The π population of C6 in indole from energy bounds alone

Indole, C₈H₇N, has the SMILES c1ccc2[nH]ccc2c1, whose order numbers its heavy atoms. It is held planar, with these (y, z) in Å: C1 (−0.72, −2.09), C2 (0.69, −2.09), C3 (1.41, −0.90), C4 (0.69, 0.29), N5 (1.12, 1.60), C6 (0.02, 2.45), C7 (−1.13, 1.70), C8 (−0.73, 0.32), C9 (−1.43, −0.90). Hydrogens lie on the outer bisectors, with C–H = 1.09 Å and N–H = 1.01 Å. Ĥ is the Coulomb Hamiltonian of 10 π electrons (52 more are frozen) in 8 orbitals: π₁² π₂² π₃² π₄² π₅² of Hartree–Fock (RHF) in 6-31G, and the lowest 3 of the 4 virtual π combinations closest to the STO-3G space. Its rounded integrals define a finite-basis problem, not the continuum one. Energies are in mEh, with totals counted from E(RHF) = −361.334 Eh. The Fock levels are π₁ −580 (39% on N5), π₂ −461 (22% on C1), π₃ −382 (27% on C7), π₄ −299 (29% on C1), π₅ −279, π₆ 209, π₇ 261 and π₈ 337 (32% on C7). Percentages are uncertified weights of orbitals on atoms and, below, of vectors in excitations i → a of the RHF determinant (only the largest are listed).

ψ is the lowest of 1176 ¹A′ states (in Cs), and A is the π population of C6, the number of electrons in its atomic orbital. Operators are projected on these states. Atomic orbitals are the valence STO-3G functions, projected on all valence π orbitals, inactive ones included, and Löwdin-orthogonalized. Enclose ⟨A⟩ in ψ from the concavity of the lowest energy of Ĥ + λA, using a sharp floor under the second level and these trial states, found anew at each λ in fixed orbitals: configuration interaction truncated by excitation rank. Bounds are rounded outwards. Widths are taken from the printed bounds; other table entries, intermediate steps and diagnostics use unrounded values.

As exceptions, the worked example's bounds on ⟨A⟩, its δ, each λ* and ratios quoted in the text come from the printed numbers. The Ritz bound U is rounded up, and Temple's L down.

Shell by shell, RHF gives 2×0.1361 (π₁) + 2×0.0714 (π₂) + 2×0.0683 (π₃) + 2×0.0519 (π₄) + 2×0.1896 (π₅) ≈ 1.035. A's spectrum lies between A₋ = 0 and A₊ = 2. With ψ as a trial state, the lowest ¹A′ level of Ĥ + λ(A − 1.03) obeys E₀(λ) ≤ E₀(0) + λ(⟨A⟩ − 1.03). So ⟨A⟩ is enclosed by a Ritz bound U ≥ E₀(0) and Temple's L = E − σ²/(β − E) ≤ E₀(±λ), where E and σ are a trial state's mean energy and spread. β is the second level (at λ = 0, 52% π₄ → π₆) rounded down, and is proved by an untimed Cholesky factorization after lifting the lowest state. λ is in mEh.

CISDT (466 functions) has U = −62.7. At λ = 200, L = −89.59 − 53.320²/(179 + 89.59) ≈ −100.2, so ⟨A⟩ ≥ 1.03 + (−100.2 + 62.7)/200 ≈ 0.84. At λ = −200, L = −98.30 − 61.193²/(155 + 98.30) ≈ −113.1, so ⟨A⟩ ≤ 1.03 + (−62.7 + 113.1)/200 ≈ 1.29.
λ | E | σ | β | L | ⟨A⟩
−1000 | −651.1 | 117 | −460 | −722.9 | ≤ 1.70
−500 | −253.3 | 69.5 | −21 | −274.1 | ≤ 1.46
−200 | −98.3 | 61.2 | 155 | −113.1 | ≤ 1.29
−100 | −72.9 | 64.5 | 185 | −89.1 | ≤ 1.30
−50 | −65.9 | 65.3 | 194 | −82.4 | ≤ 1.43
0 | −62.8 | 65.2 | 199 | −79.1 | –
50 | −63.6 | 63.9 | 200 | −79.1 | ≥ 0.70
100 | −68.2 | 61.3 | 197 | −82.5 | ≥ 0.83
200 | −89.6 | 53.3 | 179 | −100.2 | ≥ 0.84
500 | −242.3 | 51.8 | 18 | −252.7 | ≥ 0.65
1000 | −662.2 | 109 | −422 | −712.0 | ≥ 0.38

Summed over excited states, the uncertified curvature −E₀″(0) is χ = 2×0.158²/318 (67% π₅ → π₆) + 2×0.190²/389 (23% π₄ → π₇) + 2×0.155²/491 (33% π₃ → π₈) + 2×0.275²/507 (35% π₁ → π₆) + … ≈ 0.00152. If the uncertainty δ = U − L(0) = 16.4 and χ stayed constant, ±λ would give a width of 2δ/λ + χλ, which is least, 0.45, at λ* = √(32.8/0.00152) ≈ 150. Of the actual 0.45, rounding aside, about 70% comes from curvature, 24% from the errors of L and the rest from the error of U.

For each trial space, trying round λ in a range set by λ*, the excitation gap and A's spread, and with the width in units of 0.0206, the distance from RHF's 1.0347 to the uncertified true 1.0553:
trial | dimension | ms each | δ | λ* | best λ tried | lower | upper | width
RHF | 1 | <0.1 | 270 | 600 | ±200 | A₋ | A₊ | 97
CISD | 136 | 0.9 | 21 | 170 | ±200 | 0.75 | 1.38 | 31
CISDT | 466 | 9 | 16 | 150 | ±200 | 0.84 | 1.29 | 22
CISDTQ | 901 | 66 | 0.54 | 27 | ±20 | 1.013 | 1.098 | 4.1
CISDTQ5 | 1126 | 140 | 0.25 | 18 | ±20 | 1.027 | 1.084 | 2.8

From CISDT to CISDTQ5, δ shrinks 64-fold and the width 7.9-fold. Of the uncertified shift, 0.0206, changes of occupation (chiefly π₄ −0.045, π₅ −0.065, π₆ +0.070, π₇ +0.051 and π₈ +0.048) supply 0.0081. The other 0.0125 is off-diagonal, A_pq times the density matrix, with its largest terms from π₆–π₈ (2×0.233×0.00895 ≈ 0.0042), π₅–π₆ (2×0.198×0.00811 ≈ 0.0032) and π₁–π₅ (2×0.161×(−0.00979) ≈ −0.0032).